Is the CCSD density matrix that of any state? H₂SiOH⁻ with Si–O at 3 Å, (8e, 8o)

The model geometry is Cs, with these bond lengths in Å: Si–O 1.77; O–H1 0.96; Si–H2, Si–H3 1.58. Angles: H2–Si–O 99°, H1–O–Si 110°. Dihedral: H2–Si–O–H1 46°. From there Si–O is set to 3 Å, the pieces moving rigidly. H is the Coulomb Hamiltonian of 8 electrons in the 8 natural orbitals of a ¹A′ CASSCF/cc-pVDZ solution, with 9 inner orbitals (7 a′, 2 a″) kept full. This finite model is defined by its integrals in double precision, and its lower bounds say nothing about the continuum.

Orbitals (Cs labels; main atomic weights):
1 (a′): σ(Si–H); H2/H3 1s 51%, Si 3p 44%
2 (a″): σ(Si–H); H2/H3 1s 62%, Si 3p 37%
3 (a′): σ(O–H1); O 2p 64%, H1 1s 33%
4 (a′): σ(Si–O); O 2p 78%, Si 3p 19%
5 (a′): σ*(Si–O); Si 3p 59%, O 2p 19%, non-valence 17%
6 (a′): σ*(O–H1); H1 1s 58%, O 2p 26%
7 (a′): σ*(Si–H); H2/H3 1s 42%, Si 3p 36%
8 (a″): σ*(Si–H); Si 3p 56%, H2/H3 1s 37%

The determinant Φ with occupations |22220000⟩ lies at −365.4070 hartree. E is H's lowest singlet eigenvalue, in millihartree (mEh) from there, and −E will be called the correlation energy. Which positivity conditions do the CCSD moments break, and does that take the CCSD energy below E?

Energy bounds are rounded outwards (lower ones down, upper ones up), and the Hartree–Fock, MP2, CCSD and CCSD(T) energies towards E. The bounds' gaps, and the percentages that follow, come from the printed numbers.

⟨H⟩ is linear in the one- and two-electron density matrices (the moments), so its minimum under conditions that every state obeys is a lower bound, here certified in interval arithmetic. The minimizing moments are called the optimum. With annihilators a, occupations n = a†a and their total N, ⟨B†B⟩ ≥ 0 for any linear combination B of monomials aa (D), a†a† (Q) or a†a (G). For aaa (T1) or a†aa (T2), the three-electron terms cancel in ⟨B†B + BB†⟩ ≥ 0. The moments are spin-invariant, and obey the sum rules ⟨X(N − 8)⟩ = ⟨XS_z⟩ = 0 for X = 1 or a†a.

Full CI (924 ¹A′ functions) gives a state Ψ with the leading weights |22220000⟩ 0.921, |22202000⟩ 0.037, |11220011⟩ 0.0094, |22020200⟩ 0.0092, |22111100⟩ 0.0079, |20220002⟩ 0.0043. Ψ proves E ≤ −101.631 and is numerically exact, so a lower bound's gap to that is its own slack. MP2, CCSD (iterated from the CISD amplitudes) and CCSD(T) are floating-point values for the same H, on the restricted Hartree–Fock solution that Φ relaxes to. Its HOMO–LUMO gap is 0.59 hartree. In mEh from Φ, it lies at −1.646, MP2 at −75.672, CCSD at −100.958 and CCSD(T) at −101.342.

The CCSD moments are symmetrized matrix elements between its left (Λ) and right states. They obey the sum rules and give its energy, but since the two states differ, squares need not be positive. Like the optima, they are uncertified. In this selection, n with no arrow counts both spins, and S is an orbital's spin.
rounded mean of | Ψ | CCSD | DQG+T1+T2 | DQG
n₁ | 1.979 | 1.979 | 1.979 | 1.976
n₂ | 1.973 | 1.974 | 1.973 | 1.974
n₃ | 1.971 | 1.972 | 1.970 | 1.967
n₄ | 1.913 | 1.916 | 1.913 | 1.905
n₅ | 0.087 | 0.085 | 0.087 | 0.096
n₆ | 0.029 | 0.029 | 0.030 | 0.033
n₇ | 0.024 | 0.023 | 0.024 | 0.023
n₈ | 0.023 | 0.023 | 0.023 | 0.026
a†₅↑a†₅↓a₄↓a₄↑ | −0.191 | −0.189 | −0.191 | −0.201
a†₆↑a†₆↓a₃↓a₃↑ | −0.100 | −0.099 | −0.100 | −0.107
a†₈↑a†₈↓a₂↓a₂↑ | −0.067 | −0.067 | −0.067 | −0.081
S₁·S₂ | −0.008 | −0.008 | −0.008 | −0.005
S₇·S₈ | −0.008 | −0.008 | −0.008 | −0.005

An eigenvalue is the least value of a condition's mean square over B with coefficients of norm 1. For the CCSD moments:
condition | eigenvalue | its operator B
D | −0.00012 | 0.65 a₅↓a₅↑ − 0.65 a₆↓a₆↑ − 0.24 a₇↓a₅↑ + 0.24 a₇↑a₅↓ + 0.13 a₄↓a₄↑ + …
Q | −0.00012 | 0.74 a†₃↑a†₃↓ − 0.64 a†₄↑a†₄↓ − 0.12 a†₅↑a†₅↓ + …
G | −0.00014 | 0.73 a†₃↑a₆↓ − 0.60 a†₄↑a₅↓ + 0.16 a†₂↑a₈↓ − 0.16 a†₁↑a₇↓ + 0.15 a†₄↑a₇↓ + …
T1 | above −10⁻⁵ | –
T2 | −0.00030 | 0.45 n₅↓a₅↑ − 0.28 n₅↑a₄↑ − 0.25 n₄↓a₅↑ − 0.23 n₅↓a₄↑ + 0.22 a†₃↑a₆↑a₄↑ + …

CCSD violates D, for example on orbitals 3 [σ(O–H1)], 4 [σ(Si–O)], 5 [σ*(Si–O)] and 6 [σ*(O–H1)]. Take B₁ = a₄↑a₃↑ and B₂ = a₆↑a₅↑.
rounded mean of | Ψ | CCSD
B₁†B₁ = n₃↑n₄↑ | 0.944006 | 0.944641
B₂†B₂ = n₅↑n₆↑ | 0.001938 | 0.001047
B₁†B₂ = a†₃↑a†₄↑a₆↑a₅↑ | 0.033047 | 0.031856
In the last column the cross term's size exceeds the Cauchy–Schwarz limit √(0.944641×0.001047) = 0.031449. For B = B₁ − 27B₂, ⟨B†B⟩ = 0.944641 + 729×0.001047 − 54×0.031856 = −0.012320, against 0.572270 in Ψ.

CCSD violates Q, for example on orbitals 3 [σ(O–H1)], 4 [σ(Si–O)], 5 [σ*(Si–O)] and 6 [σ*(O–H1)]. Take B₁ = a†₅↑a†₆↑ and B₂ = a†₃↑a†₄↑.
rounded mean of | Ψ | CCSD
B₁†B₁ = (1−n₅↑)(1−n₆↑) = 1 − n₅↑ − n₆↑ + n₅↑n₆↑ | 0.943617 | 0.944265
B₂†B₂ = (1−n₃↑)(1−n₄↑) = 1 − n₃↑ − n₄↑ + n₃↑n₄↑ | 0.001939 | 0.001054
B₁†B₂ = a₆↑a₅↑a†₃↑a†₄↑ = a†₃↑a†₄↑a₆↑a₅↑ | 0.033047 | 0.031856
In the last column the cross term's size exceeds the Cauchy–Schwarz limit √(0.944265×0.001054) = 0.031548. For B = B₁ − 28B₂, ⟨B†B⟩ = 0.944265 + 784×0.001054 − 56×0.031856 = −0.013335, against 0.613161 in Ψ.

CCSD violates G, for example on orbitals 3 [σ(O–H1)], 4 [σ(Si–O)], 5 [σ*(Si–O)] and 6 [σ*(O–H1)]. Take B₁ = a†₆↑a₄↓, B₂ = a†₃↑a₆↓ and B₃ = a†₃↑a₅↓.
rounded mean of | Ψ | CCSD
B₁†B₁ = n₄↓(1−n₆↑) = n₄↓ − n₄↓n₆↑ | 0.945616 | 0.946282
B₂†B₂ = (1−n₃↑)n₆↓ = n₆↓ − n₃↑n₆↓ | 0.010628 | 0.010407
B₃†B₃ = (1−n₃↑)n₅↓ = n₅↓ − n₃↑n₅↓ | 0.003529 | 0.002669
B₁†B₂ = a†₄↓a₆↑a†₃↑a₆↓ = −a†₃↑a†₄↓a₆↓a₆↑ | −0.004562 | −0.004512
B₁†B₃ = a†₄↓a₆↑a†₃↑a₅↓ = a†₃↑a†₄↓a₆↑a₅↓ | 0.051160 | 0.050197
B₂†B₃ = (1 − n₃↑)a†₆↓a₅↓ | 0.000350 | 0.000359
For B = B₁ + B₂ − 18B₃, the last column gives ⟨B†B⟩ = 0.946282 + 0.010407 + 324×0.002669 − 2×0.004512 − 36×0.050197 − 36×0.000359 = −0.007595, against 0.236156 in Ψ.

The lower bounds L are:
conditions | L | gap over −E | seconds
DQ | −734.574 | 623% | 0.2
DQG | −107.072 | 5.4% | 0.4
DQG+T1 | −102.722 | 1.1% | 0.9
DQG+T1+T2 | −101.811 | 0.18% | 4.9
Each comes with an identity ⟨H⟩ − L = a sum of squares, which holds for any moments that obey the sum rules. Split by condition, the certificates found give, in mEh:
certificate | moments | D | Q | G | T1 | T2 | rounding | ⟨H⟩ − L
DQ | Ψ | 331.225 | 301.718 | – | – | – | 0.000 | 632.943
DQ | CCSD | 329.526 | 304.091 | – | – | – | −0.001 | 633.616
DQG | Ψ | 0.415 | 0.508 | 4.517 | – | – | 0.001 | 5.441
DQG | CCSD | 0.417 | 0.581 | 5.117 | – | – | −0.001 | 6.114
DQG+T1 | Ψ | 0.071 | 0.109 | 0.636 | 0.274 | – | 0.001 | 1.091
DQG+T1 | CCSD | 0.010 | 0.057 | 1.389 | 0.308 | – | 0.000 | 1.764
DQG+T1+T2 | Ψ | 0.000 | 0.000 | 0.111 | 0.004 | 0.064 | 0.001 | 0.180
DQG+T1+T2 | CCSD | 0.003 | 0.001 | 0.336 | 0.014 | 0.499 | 0.000 | 0.853

CCSD is at least 0.673 mEh above E (about 0.66% of −E), although no state has its moments. CCSD(T) is at least 0.289 mEh above E (about 0.28% of −E). MP2 is at least 25.959 mEh above E (about 26% of −E).